Stacking of close-packed layers, with V₂, V₃ and V₄

An infinite stack of close-packed layers has each layer in position A, B or C, unlike the one below. Let δₖ be 1 if layers i − k and i have the same position, and 0 otherwise. The energy is the sum over i of w = V₂δ₂ + V₃δ₃ + V₄δ₄. Bound the least energy per layer, E₀, over all sequences, for (V₂, V₃, V₄) = (4, 3, 1), (1, 2, 2) and (2, 3, 1).

Call a layer h if its two neighbours have the same position, and c otherwise. Then δ₂ = 1 after h, δ₃ = 1 after cc and δ₄ = 1 after chc, hch or hhh. A sequence is a walk v → v′ on 4 states, the last two symbols, and w(x) is the cost of appending x. For any function u, u(v′) − u(v) telescopes, so E₀ ≥ min [w + u(v′) − u(v)] over all steps. Any cycle's mean cost is an upper bound, and the best u reaches the minimum mean cycle.

For (4, 3, 1), no step is cheaper than appending c to hh, so E₀ ≥ 0.

v | w(c) | w(h)
cc | 3 | 4
ch | 1 | 4
hc | 3 | 5
hh | 0 | 5

Write the state as ab, with c = +1 and h = −1. A linear program finds the best polynomial u of each degree.
Karp's algorithm finds the cycle (cch) = 6H, which gives E₀ ≤ 8/3. Gaps are relative to the full range of the energy per layer, from the minimum to the maximum mean cycle, 7/3.
Degree 1, 2 coefficients: u = b gives E₀ ≥ 2, a gap of 29%.
Degree 2, 3 coefficients: u = (a + 6b − 2ab)/6 gives E₀ ≥ 8/3. Then no excess Δ = w + u(v′) − u(v) − 8/3 is negative:

v | u | Δ(c) | Δ(h)
cc | 5/6 | 1/3 | 0
ch | −1/2 | 0 | 1/3
hc | 7/6 | 0 | 2/3
hh | −3/2 | 0 | 7/3

Δ vanishes along ch → hc → cc → ch, which repeats (cch), the polytype 6H with layers ABCACB, so E₀ = (V₂ + V₃ + V₄)/3 = 8/3. No other cycle ties. A cheapest fault, …(cch) ccch (cch)…, pays 1/3 on cc → cc. Now vary V₃ alone. As E₀ is concave, certificates at the crossings and limits (not shown) prove the whole table.

a ground state | E₀ | range
(c) = 3C | V₃ | V₃ ≤ 5/2
(cch) = 6H | (5 + V₃)/3 | 5/2 ≤ V₃ ≤ 4
(ch) = 4H | 3 | V₃ ≥ 4

For (1, 2, 2), no step is cheaper than appending c to hh, so E₀ ≥ 0.

v | w(c) | w(h)
cc | 2 | 1
ch | 2 | 1
hc | 2 | 3
hh | 0 | 3

Karp's algorithm finds the cycle (cchh) = 12R, which gives E₀ ≤ 1. Gaps are relative to the full range, 2.
Degree 1, 2 coefficients: u = b/4 gives E₀ ≥ 1/2, a gap of 25%.
Degree 2, 3 coefficients: u = (b − a − ab)/4 gives E₀ ≥ 1. Then no excess Δ = w + u(v′) − u(v) − 1 is negative:

v | u | Δ(c) | Δ(h)
cc | −1/4 | 1 | 0
ch | −1/4 | 2 | 0
hc | 3/4 | 0 | 1
hh | −1/4 | 0 | 2

Δ vanishes along hh → hc → cc → ch → hh, which repeats (cchh), the polytype 12R with layers ABCACABCBCAB, so E₀ = (2V₂ + V₃)/4 = 1. No other cycle ties. A cheapest fault, …(cchh) chh (cchh)…, pays 1 on hc → ch. Now vary V₃ alone.

a ground state | E₀ | range
(c) = 3C | V₃ | V₃ ≤ 2/3
(cchh) = 12R | (2 + V₃)/4 | 2/3 ≤ V₃ ≤ 10/3
(chh) = 9R | 4/3 | V₃ ≥ 10/3

For (2, 3, 1), no step is cheaper than appending c to hh, so E₀ ≥ 0.

v | w(c) | w(h)
cc | 3 | 2
ch | 1 | 2
hc | 3 | 3
hh | 0 | 3

Karp's algorithm finds the cycle (chh) = 9R, which gives E₀ ≤ 5/3. Gaps are relative to the full range, 4/3.
Degree 1, 2 coefficients: u = b/2 gives E₀ ≥ 1, a gap of 50%.
Degree 2, 3 coefficients: u = (5b − 3a − 5ab)/12 gives E₀ ≥ 5/3. Then no excess Δ = w + u(v′) − u(v) − 5/3 is negative:

v | u | Δ(c) | Δ(h)
cc | −1/4 | 4/3 | 1/3
ch | −1/4 | 2/3 | 0
hc | 13/12 | 0 | 0
hh | −7/12 | 0 | 4/3

Δ vanishes along hh → hc → ch → hh, which repeats (chh), the polytype 9R with layers ABCBCACAB, so E₀ = (2V₂ + V₄)/3 = 5/3. No other cycle ties. A cheapest fault, …(chh) cchh (chh)…, pays 1/3 on cc → ch. Now vary V₄ alone.

a ground state | E₀ | range
(ch) = 4H | 1 + V₄ | V₄ ≤ 1/2
(chh) = 9R | (4 + V₄)/3 | 1/2 ≤ V₄ ≤ 5/4
(cchh) = 12R | 7/4 | V₄ ≥ 5/4